A four-state model of the quadrupole moment Θ_zz of triplet HCCN, bounded by hand

HCCN is linear, in the order H–C–C′–N along z. It has C–H = 1.07 Å, C–C′ = 1.30 Å and C′–N = 1.21 Å. Take the Coulomb Hamiltonian Ĥ of 8 electrons (12 more are frozen) in 8 orbitals: 7σ² 1π⁴ 2π² of Hartree–Fock (ROHF) in cc-pVDZ, and the lowest 3 of the 5 virtual combinations closest to the STO-3G space. A is the quadrupole moment Θ_zz, ½Σq(3z² − r²) over all charges q, about the centre of nuclear charge (in ea₀²).

Keep only the ROHF determinant Φ and the normalized parts 1π → 3π of ĤΦ, 1π → 2π of AΦ and 1π² → 3π² of ĤΦ. In that order, rounding defines a finite model. With rows separated by semicolons, the energy above Φ's, in 0.01 Eh, is
H = [0, 15, 0, 25; 15, 68, 19, −7; 0, 19, 32, −5; 25, −7, −5, 139],
and A = 1.463 + 0.1B, with
B = [0, 0, 9, 0; 0, −10, −6, 0; 9, −6, −28, 0; 0, 0, 0, −21].
Enclose ⟨B⟩ in the lowest eigenvector ψ of H, whose eigenvalue is E₀. Bounds are rounded outwards.

The bounds on s² and 2sΔ, and the second proof's energy U, are rounded up before they are used. Widths and the percentage come from the printed numbers.

Without its first row and column, H has Gershgorin discs that start at 68 − 19 − 7 = 42, 32 − 19 − 5 = 8 and 139 − 7 − 5 = 127. By interlacing, its second eigenvalue is at least β = 8. The discs of B give −43 ≤ B ≤ 9. A trial vector with mean energy U and variance σ² is within an angle of ψ whose sine s obeys s² ≤ σ²/(σ² + (β − U)²). If B has mean b and variance Δ² in it, splitting ψ along and across it gives b − 2sΔ − s²(b + 43) ≤ ⟨B⟩ ≤ b + 2sΔ + s²(9 − b).

Φ itself has U = b = 0, σ² = 15² + 25² = 850 and Δ² = 9² = 81. So s² ≤ 850/(850 + 8²) ≈ 0.930, 2sΔ ≤ 17.4, and ⟨B⟩ lies in [−58, 26].

First-order perturbation theory gives (1, −15/68, 0/32, −25/139), and 20 times that rounds to v = (20, −4, 0, −4). Then v·v = 432, Hv = (−160, 56, −56, −28) and Bv = (0, 40, 204, 84), so U = −3312/432 ≈ −7.6667, σ² = 32656/432 − U² ≈ 16.815, b = −496/432 ≈ −1.148 and Δ² = 50272/432 − b² ≈ 115.1. So s² ≤ 16.815/(16.815 + 15.667²) ≈ 0.0642, 2sΔ ≤ 5.44, and ⟨B⟩ lies in [−10, 5].

Correcting each entry but the first by its residual over H_ii − U gives (20, −4 − 25.3/75.7, 56/39.7, −4 + 58.7/146.7), and 5 times that rounds to v = (100, −22, 7, −18). Then v·v = 10857, Hv = (−780, 263, −104, 117) and Bv = (63, 178, 836, 378), so U = −86620/10857 ≈ −7.97826, σ² = 702074/10857 − U² ≈ 1.0129, b = 1432/10857 ≈ 0.132 and Δ² = 877433/10857 − b² ≈ 80.80. So s² ≤ 1.0129/(1.0129 + 15.978²) ≈ 0.00396, 2sΔ ≤ 1.14, and ⟨B⟩ lies in [−1.2, 1.4].

A second proof needs no gap. If H + λB − L is positive, its mean in ψ gives λ⟨B⟩ ≥ L − E₀ ≥ L − U, with U = −7.978 from the last v. Each L is just under the lowest eigenvalue of H + λB, found numerically, at the best of 12 round λ of each sign. For λ = 0.1 and L = −7.98 that matrix is [7.98, 15, 0.9, 25; 15, 74.98, 18.4, −7; 0.9, 18.4, 37.18, −5; 25, −7, −5, 144.88]. Eliminating from the last row up, exactly but shown rounded, leaves [3.6661, 16.2079, 1.7628; 16.2079, 74.6418, 18.1584; 1.7628, 18.1584, 37.0074], then [3.5821, 15.343; 15.343, 65.732], and finally 3.5821 − 15.343²/65.732 ≈ 0.0008. All pivots are positive, so ⟨B⟩ ≥ (−7.98 + 7.978)/0.1 = −0.02.

For λ = −0.1 and L = −8.055 that matrix is [8.055, 15, −0.9, 25; 15, 77.055, 19.6, −7; −0.9, 19.6, 42.855, −5; 25, −7, −5, 149.155]. Eliminating from the last row up, exactly but shown rounded, leaves [3.8647, 16.1733, −0.0619; 16.1733, 76.7265, 19.3653; −0.0619, 19.3653, 42.6874], then [3.8646, 16.2014; 16.2014, 67.9413], and finally 3.8646 − 16.2014²/67.9413 ≈ 0.001. All pivots are positive, so ⟨B⟩ ≤ (−8.055 + 7.978)/(−0.1) = 0.77.

The second proof's interval is 3.3 times narrower than the first proof's best. Together they put ⟨B⟩ in [−0.02, 0.77], and this model's ⟨A⟩ in [1.461, 1.54] ea₀². Diagonalization (uncertified) gives E₀ = −8.001, a second eigenvalue of 24.7 against β = 8, and ⟨B⟩ = 0.385, of whose size the width is 205%. With all ³A₂ states of these orbitals, ⟨A⟩ would be 1.56; the bounds cover neither the truncation nor the rounding.